²⁰Ne in the d5/2–s1/2–d3/2 shell model with a quadrupole force

²⁰Ne is modelled as two protons and two neutrons outside an inert ¹⁶O core, in the finite basis of the orbits 0d5/2, 1s1/2 and 0d3/2 at ε = 0, 0.9 and 5.1 MeV. They interact only through the force −0.2 MeV·(r₁r₂/b²)² P₂(cos θ₁₂) between distinct nucleons, for oscillator orbitals of length b. Bound the ground-state energy E, the lowest of 640 levels.

Bounds are rounded outwards (lower ones down, upper ones up). Gaps come from the printed numbers, and each set of other percentages is rounded to sum to 100%, counting any unlisted rest.

Diagonal elements of the interaction V, in MeV:
d5/2–d5/2, J = 0…5: −0.56, −0.37, −0.06, 0.23, 0.28, −0.20
d5/2–s1/2, J = 2, 3: 0.08, −0.40 (T = 0) and −0.08, 0.40 (T = 1)
d5/2–d3/2, J = 1…4: −0.43, 0.15, 0.22, −0.20 (T = 0) and −0.35, −0.04, 0.40, −0.08 (T = 1)
s1/2–s1/2, J = 0, 1: 0, 0
s1/2–d3/2, J = 1, 2: −0.40, −0.08 (T = 0) and 0.40, 0.08 (T = 1)
d3/2–d3/2, J = 0…3: −0.49, −0.10, 0.29, −0.10
Between J = 0 pairs in d5/2, s1/2, d3/2, V ≈ [−0.56, −0.69, −0.17; −0.69, 0, −0.57; −0.17, −0.57, −0.49].

Average over all determinants of protons (d5/2)², neutrons (d5/2)². Pair counts times means of the unrounded V, isospin 0 then 1, are (7/3)·(−0.080) + (11/3)·0.112 for d5/2–d5/2. With Σε = 0, this centroid gives E ≤ 0.23.

H is the sum over 6 pairs of V + (ε₁ + ε₂)/3, whose lowest eigenvalues, with their (J, T), are at least −0.926 (0, 1), −0.721 (1, 0), −0.616 (3, 0) and −0.452 (2, 1). So E ≥ 6·(−0.926) ≥ −5.56. By Yang's bound one pair state holds at most 4·22/(2·24) = 11/6 pairs, so filling the multiplets gives E ≥ (11/2)·(−0.926) + (1/2)·(−0.721) ≥ −5.46.

Minimizing ⟨H⟩ over two-body density matrices that obey necessary conditions gives a lower bound. Coupled to good angular momentum, the matrix has 63 entries. D, Q and G require ⟨O†O⟩ ≥ 0 for O = aa, a†a† and a†a, and T1 and T2 require ⟨O†O + OO†⟩ ≥ 0 for a†a†a† and a†a†a, in blocks labelled by the rank and isospin of O. Where a row's optimum clearly violates a block not yet imposed, one is named.
conditions | blocks, largest size | E ≥ | gap | violated eigenvalue | time
D | 10, 5 | −5.552 | 63% | G(1, 0): −0.53 | 30 ms
DQ | 20, 5 | −5.552 | 63% | G(1, 0): −0.53 | 50 ms
DG | 22, 8 | −3.491 | 5.1% | T2(5/2, 1/2): −0.051 | 80 ms
DQG | 32, 8 | −3.491 | 5.1% | T2(5/2, 1/2): −0.051 | 0.1 s
+T1 | 45, 22 | −3.491 | 5.1% | T2(5/2, 1/2): −0.051 | 0.2 s
+T2 | 60, 66 | −3.358 | 1.3% | – | 1 s
From above, Hartree–Fock (0.1 s) gives −2.280 and diagonalization (640 states, 30 ms) gives −3.311. So −3.358 ≤ E ≤ −3.311 MeV, with the lower bound from the +T2 row, whose own certificate isn't printed. Gaps to that upper bound are shares of 3.541 MeV, the trial state's gain below the centroid.

In the trial state, the DQG certificate's squares make up its gap of 0.180 MeV (G 75%, D 25%). Of its 12 G blocks, these matter most. Listed, from unrounded values, are the lowest eigenvalue at the DQ optimum, the MeV lost if the block is dropped, its squares' value in the trial state, and the main transitions in its leading square.
block | eigenvalue | loss | value | transitions
(1, 0) | −0.53 | 0.80 | 0.03 | 65% d3/2→d5/2, 20% d3/2→d3/2, 12% d5/2→d5/2
(0, 1) | 0.01 | 0.050 | 0.001 | 45% d3/2→d3/2, 40% d5/2→d5/2, 15% s1/2→s1/2
(3, 0) | −0.53 | 0.044 | 0.07 | 41% s1/2→d5/2, 28% d5/2→s1/2, 18% d5/2→d5/2
(1, 1) | 0.00 | 0.012 | 0.01 | 82% d3/2→d5/2, 6% d3/2→s1/2, 5% d5/2→d5/2

The orbits' occupations (uncertified), and the number of pairs in the fullest J = 0 isotriplet, with I the total spin:
optimum | d5/2 | s1/2 | d3/2 | pairs | ⟨I²⟩
DQ | 3.17 | 0.79 | 0.04 | 6.00 | −57.0
DQG | 3.18 | 0.78 | 0.04 | 2.12 | 0.7
+T1 | 3.18 | 0.78 | 0.04 | 2.12 | 0.7
+T2 | 3.10 | 0.85 | 0.05 | 1.64 | 0.1
Hartree–Fock | 3.11 | 0.85 | 0.05 | 0.74 | 14.3
diagonalization | 3.04 | 0.90 | 0.05 | 1.47 | 0

The lowest level of each of these spins, with the same H, has these two lower bounds and upper bound:
I | DQG | +T2 | E ≤
0 | −3.45 | −3.36 | −3.31
2 | −3.33 | −3.12 | −2.86
4 | −2.70 | −2.46 | −2.03
6 | −1.63 | −1.34 | −0.91
8 | −0.16 | 0.37 | 0.39
Above the I = 0 level, I = 2 lies at 0.19 to 0.50, I = 4 lies at 0.85 to 1.33 and I = 6 lies at 1.97 to 2.45 MeV, and I = 8 lies above it too.